Boundary terms in a cluster bound for the t–J model on the diamond chain with flux π at n = 7/9

Spin-½ electrons move on an infinite one-dimensional lattice with sites A, B and C in each cell, and the operators c are projected so that no site is doubly occupied. Each cell's bonds, with the far end's cell offset in brackets, are A–B, A–C, B–A(1), with t = 1; C–A(1), with t = −1. Coordination numbers are 4 for A, and 2 for B and C.

  H = Σ_bonds [−t T_ij + J(S_i·S_j − (1/4) n_i n_j)],

with T_ij = Σ_σ (c†_iσ c_jσ + h.c.), n_i = n_i↑ + n_i↓ and S_i the spin at i. Here J = 1.5. There are n = 7/9 electrons per site, or 7/3 per cell, and e is the ground-state energy per site.

Take the cluster A0 B0 C0 A1 B1, with sites numbered 1 to 5 in that order. Sites are named by position, so B1 is site B of cell 1. Which equalities between the means of equivalent operators raise its lower bound on e most, once the weights of H's own terms are optimized?

Bounds are rounded outwards (lower ones down, upper ones up). Gaps and percentages come from the printed numbers.

Averaging a ground state over the lattice's symmetries keeps its energy and gives equivalent terms equal means. The equivalent sites are B ~ C. Symmetries may change signs of c, so within a type a hopping on a bond of opposite t counts with a minus sign. So if a cluster operator h has the same total coefficient, for each type of term, as one cell of H − μ Σ n_i, then 3e − (7/3)μ = ⟨h⟩, which is at least the lowest level λ of h over all sectors of particle number and Sᶻ. Each bound has its own best μ, and a cluster's means refer to a mixture of the lowest states of h with the right density. The cluster has the bonds 12 13 24 34 45. Equal weights give
  h = −0.8(T_12 + T_13 + T_24 + T_45) + 0.8 T_34 + 1.2(S_1·S_2 + S_1·S_3 + S_2·S_4 + S_3·S_4 + S_4·S_5) − 0.3(n_1 n_2 + n_1 n_3 + n_2 n_4 + n_3 n_4 + n_4 n_5) − μ[0.5(n_1 + n_4) + (2/3)(n_2 + n_3 + n_5)],
and e ≥ −1.35835 at μ ≈ −1.16. The largest sector has 30 states. Some of the means that should agree are (uncertified)
  T_12 0.186, T_13 0.186, T_24 0.272, −T_34 0.272, T_45 0.620;
  S_1·S_2 −0.416, S_1·S_3 −0.416, S_2·S_4 −0.258, S_3·S_4 −0.258, S_4·S_5 −0.220;
  n_1 n_2 0.789, n_1 n_3 0.789, n_2 n_4 0.675, n_3 n_4 0.675, n_4 n_5 0.294;
  n_1 0.926, n_4 0.812;
  n_2 0.859, n_3 0.859, n_5 0.479.
The optimized weights, at μ = −0.79, round to
  h = −0.85 T_12 − 0.86 T_13 − 1.13 T_24 + 1.13 T_34 − 0.03 T_45 + 1.19 S_1·S_2 + 1.19 S_1·S_3 + 1.58 S_2·S_4 + 1.57 S_3·S_4 + 0.47 S_4·S_5 − 0.26 n_1 n_2 − 0.26 n_1 n_3 − 0.47 n_2 n_4 − 0.47 n_3 n_4 − 0.04 n_4 n_5 + 0.23 n_1 + 0.56 n_4 + 0.77 n_2 + 0.77 n_3 + 0.04 n_5.
With 0, 1, 2, … electrons the lowest levels are about 0.00, −0.94, −1.78, −1.923, −1.922, −1.920. The proved minimum gives e ≥ [−1.92309 − 0.79 × 7/3]/3 ≥ −1.25548. A separate certificate, not shown, has less rounded coefficients, and its own minimum over all particle numbers gives −1.25499.

Upper bounds come from trial states. Uncorrelated sites, filled at random, have energy −49/162. A Fermi sea with one fixed spin direction on each site in a tripled cell (a net spin of 0.06 per site, densities that differ by up to 0.73 on equivalent sites) gives e ≤ −0.85572. Matrix-product states of bond dimension 16 and 40 give e ≤ −1.15165 and −1.15175. Large domains of trial states with densities 2/3 and 1 give e ≤ −1.16286. A gap is the distance from a lower bound to −1.16286, relative to the energy −49/162 + 1.16286 ≈ 0.86039 gained over the uncorrelated sites.

If operators F and G are equivalent in the lattice, a multiple of F − G may be added to h, and the best one forces ⟨F⟩ = ⟨G⟩. The sign changes can also make a mean vanish. Such operators are left out here, although forcing them to zero may gain more than any of these relations. We write S_ij = ½ c†_i σ c_j + h.c. (σ being the Pauli matrices). For the five types of operator whose means disagree most, among simple ones on up to three orbitals, imposing just the most violated relation gives
  n_1 T_23 + n_4 T_23, with mean 0.032: e ≥ −1.25470;
  −S_4·S_23 − S_1·S_23, with mean 0.021: e ≥ −1.25460;
  S_2·S_45 − S_5·S_24, with mean 0.009: e ≥ −1.25483;
  S_3·S_45 + S_5·S_34, with mean 0.009: e ≥ −1.25483;
  n_4 S_2·S_3 − n_1 S_2·S_3, with mean 0.005: e ≥ −1.25428.
Each step below makes such trials and keeps the best, reoptimizing all coefficients. An arrow is a translation, and ~ another symmetry.
step | F | G | their sites | ⟨F⟩, ⟨G⟩ before | both after | lower bound | its rise as a share of the starting gap
1 | n_4 S_2·S_3 | n_1 S_2·S_3 | A1 B0 C0 ~ A0 B0 C0 | 0.060, 0.055 | 0.055 | −1.25428 | 0.8%
2 | −n_4 T_23 | n_1 T_23 | A1 B0 C0 ~ A0 B0 C0 | −0.017, −0.032 | −0.022 | −1.25419 | 0.1%
3 | −S_4·S_23 | S_1·S_23 | A1 B0 C0 ~ A0 B0 C0 | −0.133, −0.136 | −0.131 | −1.25374 | 0.5%
4 | S_3·S_45 | −S_5·S_34 | C0 A1 B1 ~ B1 C0 A1 | −0.162, −0.168 | −0.163 | −1.25369 | 0.1%
5 | n_5 S_3·S_4 | n_3 S_4·S_5 | B1 C0 A1 ~ C0 A1 B1 | −0.136, −0.143 | −0.142 | −1.25339 | 0.3%
6 | S_2·S_45 | S_5·S_24 | B0 A1 B1 ~ B1 B0 A1 | −0.160, −0.177 | −0.167 | −1.25254 | 0.9%
7 | n_5 S_2·S_4 | n_2 S_4·S_5 | B1 B0 A1 ~ B0 A1 B1 | −0.123, −0.143 | −0.132 | −1.24945 | 3.4%

At step 3 the largest mismatch, 0.006 between S_2·S_45 and S_5·S_24, would have gained 0.00005, against 0.00045 for the one kept.

Optimizing the weights of H's terms imposes 15 relations and gives −1.25499. Whole families add to that:
family | more relations | lower bound | share of that gap closed
+ S_k·S_ij | 10 | −1.25376 | 1.3%
+ n_k S_i·S_j | 10 | −1.25393 | 1.2%
+ n_k T_ij | 10 | −1.25460 | 0.4%
+ the families on up to three orbitals together | 32 | −1.24921 | 6.3%
The single families' largest mismatches at the optimized weights are −S_4·S_23 −0.117 against S_1·S_23 −0.138; n_4 S_2·S_3 0.060 against n_1 S_2·S_3 0.055; n_1 T_23 −0.010 against −n_4 T_23 −0.042.
The family n_k n_i n_j, with two relations, gains next to nothing alone and has no row. The last row took 0.4 s from a warm start, and the seven chosen relations reach 96% of its gain over their starting point.

The gap 0.08635 of the best bound splits among the terms of H by the difference of their uncertified means (each T as on the first bond of its type):
term | coefficient per site | mean in the bound | in the best trial state | part of the gap
T_ij | −4/3 | 0.3499 | 0.2858 | 0.085
S_i·S_j | 2 | −0.2438 | −0.2356 | 0.016
n_i n_j | −0.5 | 0.5902 | 0.6211 | −0.015

Result: −1.24921 ≤ e ≤ −1.16286, a gap of 10%. The lower bound comes from adding the families on up to three orbitals together, by a separate certificate that is not shown. The best single-domain mean-field energy found, −0.85572, is too high by 0.30714 to 0.39349.